A ring of 19 squares around 1/2 of a flux quantum

· · · A B ·
C D E F G ·
H ○ ○ I J ·
K L ○ ○ M N
O P Q R S ·

A flux f = 1/2 threads the hole ○, and the lettered unit squares are field-free, with Neumann walls. Bound the lowest eigenvalue λ₁ of the continuum magnetic Laplacian.

Bounds, including those on the difference between two levels, are rounded outwards (lower ones down, upper ones up). Gaps and that difference come from the printed bounds.

For an upper bound, let ψ have constant modulus, and let its phase change only across the strips from the hole to the outside: D, E, H, Q and R of length 1; IJ, KL, LP and MN of length 2; AFI of length 3. They cross at right angles in I and L, and add like resistors, to Σ1/length = 22/3, so λ₁ ≤ π²/(19×22/3) ≤ 0.0709.

From below, split ψ into its means on the squares and a remainder, which costs at least π². That gives 1/λ₁ ≤ 1/a + 1/π², where a is the lowest level of the squares' graph Laplacian, with the phase π on PQ. Less 0.0363, that matrix has these Gaussian pivots:

square | neighbours | diagonal | pivot
A | B F | 1.9637 | 1.964
B | A G | 1.9637 | 1.454
C | D H | 1.9637 | 1.964
D | C E | 1.9637 | 1.454
E | D F | 1.9637 | 1.276
F | A E G I | 3.9637 | 2.493
G | B F J | 2.9637 | 1.545
H | C K | 1.9637 | 1.136
I | F J | 1.9637 | 1.349
J | G I M | 2.9637 | 0.929
K | H L O | 2.9637 | 2.011
L | K P | 1.9637 | 1.467
M | J N S | 2.9637 | 1.846
N | M | 0.9637 | 0.422
O | K P | 1.9637 | 1.265
P | L O Q | 2.9637 | 0.819
Q | P R | 1.9637 | 0.743
R | Q S | 1.9637 | 0.618
S | M R | 1.9637 | 0.00080

All 19 are positive, so a > 0.0363 and λ₁ ≥ 0.0361. On Crouzeix–Raviart triangles of diameter h:

h | edges | Liu's bound | linear Ritz | gap/Ritz | time
1 | 130 | 0.0398 | 0.0486 | 18% | 10 ms
1/2 | 488 | 0.0419 | 0.0455 | 7.9% | 30 ms
1/4 | 1888 | 0.0428 | 0.0443 | 3.4% | 60 ms
1/8 | 7424 | 0.04324 | 0.04380 | 1.3% | 0.3 s

Given Liu's bound on a higher level, Lehmann–Goerisch with quartic elements encloses two.

f | graph bound | given | λ₁ | λ₂ | strips' bound
1/12 | 0.00119 | λ₃ ≥ 0.294 | 0.001456 to 0.001457 | 0.1464 to 0.1465 | π²/5016 ≤ 0.00197
1/6 | 0.00480 | λ₃ ≥ 0.315 | 0.005806 to 0.005807 | 0.1305 to 0.1307 | π²/1254 ≤ 0.00788
1/4 | 0.0106 | λ₃ ≥ 0.342 | 0.01297 to 0.01298 | 0.1108 to 0.1109 | 3π²/1672 ≤ 0.0178
1/3 | 0.0188 | λ₃ ≥ 0.37 | 0.02279 to 0.02280 | 0.09070 to 0.09071 | 2π²/627 ≤ 0.0315
5/12 | 0.0287 | λ₃ ≥ 0.395 | 0.03466 to 0.03467 | 0.07219 to 0.07220 | 25π²/5016 ≤ 0.0492
1/2 | 0.0361 | λ₃ ≥ 0.406 | 0.04351 to 0.04352 | 0.06107 to 0.06108 | 3π²/418 ≤ 0.0709

At f = 1/2 they avoid crossing by 0.0175 to 0.0176, and the lower quartic state has these probabilities, in percent and uncertified:

   ·    ·    · 10.1 10.5    ·
 2.2  4.1  7.0  9.4 10.1    ·
 0.8    ○    ○  9.4  9.3    ·
 0.1 <0.1    ○    ○  7.7  8.2
<0.1  0.3  1.4  3.6  5.8    ·